Lower bounds from spin-reflection positivity for a Möbius ladder with 5 rungs in the extended Hubbard model

The 10 sites have one orbital each, and the 15 bonds are 1–2–…–10, 1–6, 1–10, 2–7, 3–8, 4–9 and 5–10. The Hamiltonian is H = −t Σ hᵢⱼ + U Σ nᵢ↑nᵢ↓ + V Σ (nᵢ − 1)(nⱼ − 1), where hᵢⱼ = Σσ (c†ᵢσ cⱼσ + h.c.) hops along a bond. Here t = 1, U = 6 and V = 1.5 on the bonds, so energies are in units of t.

E(M) is the lowest energy of this finite lattice model with 10 electrons and Sᶻ = M, that is, with total spin at least M. We certify these energies and the spin gap.

Bounds are rounded outwards (lower ones down, upper ones up, after a tiny safety margin that can shift even round values), unless marked ≈. Differences and percentages come from the printed numbers, and errors marked < are rounded up.

Sites 1, 3, 5, 7 and 9 form one sublattice, against five in the other, and we start from half the difference, M = 0. Exchange particles and holes for the down spins, with a sign on one sublattice. A state becomes a 252×252 matrix W, indexed by the occupations a of five up electrons and b of five down holes. H acts as L(W) = TW + WT + D∘W, where T is the spinless hopping, ∘ multiplies entries, and D(a, b) = ½Σᵢⱼ Vᵢⱼ(aᵢ − bᵢ)(aⱼ − bⱼ) with Vᵢᵢ = 6. Moving one electron from site 1 to 2 costs D = 6 − 1.5 = 4.5. The matrix V has no eigenvalue below 1.49, so the cross term −a·Vb is minus a Gram matrix.

Replacing a Hermitian W by |W| can't raise that term and changes no other, so some lowest state has W₀ ⪰ 0 (Lieb). If W ≻ 0 and L(W) ⪰ eW, then E(0) tr(W₀W) = tr(W₀L(W)) ≥ e tr(W₀W). This matrix form of Barta's bound needs only 252×252 factorizations for 63,504 amplitudes. The one-electron levels are ±3, ±1.618 (twice) and ±0.618 (twice). W = 1 has L(W) = 2T, so the lowest five give e ≈ 2×(−7.472) = −14.944. The best determinant found gives −5.70131 and a converged Lanczos vector −6.77271. Errors below are measured from the latter, as shares of the correlation energy between the two, 1.07140.

The matrix exp(−βT) is a projected spin-density-wave state, and multiplying its entries by exp(−gD), a Jastrow factor, keeps it positive. With tr W² = 1 and δ = 10⁻⁷ added to the diagonal, the largest e and the Rayleigh quotient bracket E(0) (a dash is below −100):

β | g = 0 | g = 0.05 | g = 0.1 | g = 0.2 | g = 0.3
0.2 | [−10.1, −4.7] | [−10.8, −4.1] | [−11.5, −3.4] | [−12.6, −2.4] | [−13.3, −1.5]
0.4 | [−15.1, −6.05] | [−8.5, −5.89] | [−9.2, −5.4] | [−10.8, −4.1] | [−12.0, −2.8]
0.5 | [−32, −6.01] | [−9.7, −6.20] | [−8.5, −5.92] | [−10.1, −4.7] | [−11.5, −3.3]
1 | [–, −4.6] | [−37, −5.99] | [−11.7, −6.53] | [−8.8, −6.15] | [−10.2, −4.8]
2 | [–, −3.4] | [−61, −5.2] | [−23, −6.15] | [−13.2, −6.48] | [−12.0, −5.5]
5 | [–, −3.2] | [−79, −4.9] | [−40, −5.91] | [−34, −6.36] | [−30, −5.5]

The best lower bound here, at β = 0.5 and g = 0.1, errs by 161%, and the best upper bound, at β = 1 and g = 0.1, by 23%. Lanczos vectors grown from W = 1 needn't be positive, so δ is tuned for their lower bounds.

steps | least eigenvalue of W | δ | E(0) ≥ | error | E(0) ≤ | error
4 | −0.02 | 0.1 | −9.74 | 277% | −5.964 | 75%
8 | −0.004 | 0.03 | −8.34 | 146% | −6.640 | 12%
12 | 4×10⁻⁴ | 0.01 | −7.48 | 66% | −6.7643 | 0.78%
16 | 7×10⁻⁴ | 0.001 | −6.94 | 16% | −6.77226 | 0.042%
24 | 8×10⁻⁴ | 10⁻⁴ | −6.801 | 2.6% | −6.77271 | <0.0010%

After 67 Lanczos steps, W's eigenvalues begin 0.714, 0.351, 0.194, 0.194 and 0.164. With δ = 10⁻⁷ it proves −6.77273 ≤ E(0) ≤ −6.77271, in 0.2 s. Other sectors go the same way.

M | size of W | free electrons | E(M) ≥ | E(M) ≤ | E(M) − E(M − 1)
0 | 252 | −14.944 | −6.7728 | −6.7727 | –
1 | 210 | −13.708 | −6.2609 | −6.2608 | [0.5118, 0.5120]
2 | 120 | −12.472 | −5.4782 | −5.4781 | [0.7826, 0.7828]
3 | 45 | −9.236 | −4.1964 | −4.1963 | [1.2817, 1.2819]
4 | 10 | −6.000 | −2.4271 | −2.4270 | [1.7692, 1.7694]
5 | 1 | 0.000 | 0.0000 | 0.0000 | [2.4270, 2.4271]

So the ground state is a singlet, and the lowest state of higher spin is 0.5118 to 0.5120 above it, against 1.236 for free electrons.